N–H stretches of cyclopropylamine with 4 quanta

In cyclopropylamine (SMILES NC1CC1), with the dihedral H–C–N–(lone pair) near 180°, take 2 N–H bonds that share their N atom, namely those of the NH₂ group, and no other motion. With Δrᵢ a bond's extension and Morse parameters a = 2.17 Å⁻¹, let xᵢ = aᵢΔrᵢ ∈ ℝ, pᵢ = −i∂/∂xᵢ and yᵢ = 1 − exp(−xᵢ). Masses, angles and B3LYP/def2-SVP force constants, rounded, give in cm⁻¹

H = 84.4(p₁² + p₂²) − 3.25p₁p₂ + 37000(y₁² + y₂²) − 20y₁y₂.

With eigenvalues E₀ ≤ E₁ ≤ … counted by multiplicity, enclose the cluster E₁₀ to E₁₄, in which the bonds share 4 quanta. All claims are about this model, not about experiment.

Bounds, including derived ones and the highest Ritz value, are rounded outwards (lower ones down, upper ones up), and the fraction paid for each cross term is rounded up. Percentages come from the printed numbers.

Uncoupled, the Morse levels are 3534.289(v + ½) − 84.4(v + ½)². In products of those states the cluster's diagonal energies are 15941.1 for |40⟩, |04⟩; 16447.4 for |31⟩, |13⟩; 16616.2 for |22⟩. Moving one quantum gives elements such as ⟨40|H|31⟩ = −56.5 and ⟨31|H|22⟩ = −69.6; for harmonic bonds 1 and 2 with a single quantum it would be −1.625·20.94 − 10/20.94 = −34.5, where 20.94 is √(37000/84.4). The eigenvalues of this block are the usual local-mode estimate, and are not bounds.

To count levels, pay for each cross term out of its two squares (2|ab| ≤ a² + b²). That leaves 0.98 of the pᵢ² terms and 0.999 of the yᵢ² terms, so H is at least a sum of Morse oscillators with levels 3497.018(v + ½) − 82.712(v + ½)². It gives E₁₀ ≥ 15789.4, which is 144 too low. But it has just 15 states with at most 4 quanta, and the lowest of the others, |05⟩, proves E₁₅ ≥ 18459.3.

That is 1798 above the highest Ritz value in those 15 products, 16661.75, so Temple's inequality, with that Ritz vector's variance, gives E₁₄ ≥ 16657.41. For the other levels it would divide by spacings inside the cluster. Lehmann's method needs only the outer gap: if (H − λ)(H − 18459.3) is negative on a j-dimensional space, then E_(15−j) > λ. The table gives the distance between Lehmann's and Ritz's bounds before rounding (but with their floating-point margins), for three levels and for the widest in the cluster, which is also given relative to the cluster's spread of 727.

quanta in the basis | functions | E₀ | E₁₀ | E₁₄ | widest | widest/spread | time
≤ 4 | 15 | 6.5×10⁻⁵ | 1.8 | 4.3 | 4.4 | 0.61% | 20 ms
≤ 6 | 28 | 1.5×10⁻⁶ | 0.38 | 0.42 | 0.98 | 0.13% | 30 ms
≤ 8 | 45 | 3.8×10⁻⁷ | 0.016 | 0.012 | 0.035 | 0.0048% | 50 ms
≤ 10 | 66 | 4.3×10⁻⁷ | 0.0012 | 0.00061 | 0.0016 | 0.00022% | 70 ms

The best enclosures are 3491.92361 ≤ E₀ ≤ 3491.92362 and the following. The last column is the Ritz state's weight on products with all quanta in one bond, uncertified.

level | enclosure | block's eigenvalue | which is | weight
E₁₀ | [15933.8220, 15933.8233] | 15934.417 | too high | 0.99
E₁₁ | [15934.3876, 15934.3889] | 15935.018 | too high | 0.99
E₁₂ | [16403.8627, 16403.8644] | 16404.776 | too high | 0.01
E₁₃ | [16456.8736, 16456.8747] | 16457.866 | too high | 0.01
E₁₄ | [16660.3309, 16660.3317] | 16661.183 | too high | 0.0007

The same calculation encloses the lower clusters. The lowest 2 levels of a cluster span [64.081, 64.082] with 1 quantum, [22.944, 22.945] with 2, [4.2967, 4.2971] with 3 and [0.5643, 0.5669] with 4. So for these N–H bonds the span provably shrinks from 1 to 4 quanta.

Gaps and ratios use the printed bounds unless stated. Intermediate decimals and uncertified values are each rounded from full precision.